Nucleation of superconductivity in a film in a stepped magnetic field

The linearized Ginzburg–Landau operator H = −∂²/∂x² + (−i∂/∂y − A(x))² acts in the continuum strip, with ∂ψ/∂x = 0 at x = 0 and ∂ψ/∂x = −½ψ at x = 2. The field B = A′ is 2 for 0 < x < 1.5 and 0 for 1.5 < x < 2, and A(0) = 0. Enclose E, the bottom of the spectrum.

Bounds are rounded outwards (lower ones down, upper ones up), and the least values of G and the parabolas' minima are rounded down. Gaps come from the printed numbers.

Here A = 2x and 3 in turn. For ψ = e^(iky)f(x), the potential for f is (A − k)², with lowest level E(k).

From above, take f = 6 + x − x² on 0 < x < 2.
x | ∫f² | ∫f′² | ∫Af² | ∫A²f²
0 to 1.5 | 4329/80 | 3/2 | 24921/320 | 168561/1120
1.5 to 2 | 2629/240 | 19/6 | 2629/80 | 7887/80
The best k is ⟨A⟩ ≈ 1.70196, with energy 0.0717 + 3.8282 − 2.8967 + 0.1230 (the last from the boundary), so E ≤ 1.127.

At k = 1.3, for any continuous F, expanding ∫(f′ + Ff)² ≥ 0 bounds E(k) by the least of G = F′ − F² + (A − 1.3)².
x | F | G | least
0 to 0.25 | 0.16x | 1.85 − 5.2x + 3.9744x² | 0.798
0.25 to 0.5 | −0.15 + 0.76x | 2.4275 − 4.972x + 3.4224x² | 0.797
0.5 to 0.75 | −0.25 + 0.96x | 2.5875 − 4.72x + 3.0784x² | 0.779
0.75 to 1 | −0.25 + 0.96x | 2.5875 − 4.72x + 3.0784x² | 0.778
1 to 1.25 | −0.09 + 0.8x | 2.4819 − 5.056x + 3.36x² | 0.785
1.25 to 1.5 | 0.71 + 0.16x | 1.3459 − 5.4272x + 3.9744x² | 0.771
1.5 to 1.75 | 2.75 − 1.2x | −5.8725 + 6.6x − 1.44x² | 0.787
1.75 to 2 | 3.59 − 1.68x | −11.6781 + 12.0624x − 2.8224x² | 0.787
The boundary terms have the right sign, as F(0) = 0 ≥ 0 and F(2) = 0.23 ≤ 0.5, so E(1.3) ≥ 0.771, against an uncertified estimate of 1.076.

A ranges from 0 to 3, and beyond those k the potential only rises. In between, E(k) − k² is a minimum of functions linear in k, so it's concave and lies above its chords. Fine step potentials bound E(k) at each node:
k | E(k) ≥ | parabola below E back to the last node (rounded) | its minimum
0 | 1.987 | – | –
0.9 | 1.141 | k² − 1.8400k + 1.9870 | 1.141 at 0.9
1.1 | 1.092 | k² − 2.2450k + 2.3515 | 1.092 at 1.1
1.28 | 1.076 | k² − 2.4689k + 2.5978 | 1.073 at 1.23
1.4 | 1.076 | k² − 2.6800k + 2.8680 | 1.072 at 1.34
1.47 | 1.079 | k² − 2.8271k + 3.0740 | 1.075 at 1.414
1.6 | 1.087 | k² − 3.0085k + 3.3405 | 1.077 at 1.50
1.9 | 1.110 | k² − 3.4233k + 4.0043 | 1.074 at 1.71
2.2 | 1.134 | k² − 4.0200k + 5.1380 | 1.097 at 2.01
3 | 1.459 | k² − 4.7938k + 6.8403 | 1.095 at 2.40
The weakest stretch, 1.28 to 1.4, gives E ≥ 1.072.

Finite elements at k = 1.335 give E ≤ 1.07588. Adding nodes where the bound is weakest, with each E(k) bounded to five places:
nodes | weakest k | lower | gap/max abs(B) | seconds
2 | 1.59 | −0.6 | 0.84 | 0.04
4 | 1.08 | 0.81 | 0.13 | 0.07
7 | 1.28 | 1.061 | 0.0074 | 0.1
11 | 1.23 | 1.0743 | 7.9e-4 | 0.2
15 | 1.31 | 1.07563 | 1.3e-4 | 0.2
With 15 nodes, the parabolas stay above the unrounded upper bound outside [1.28, 1.4], so any minimizing k lies there.

At k = 1.335, ⟨x⟩ ≈ 0.68, ⟨(A − k)²⟩ ≈ 0.759 and E″ ≈ 0.47, and the regions hold 0.9332 and 0.0668 of the state (uncertified).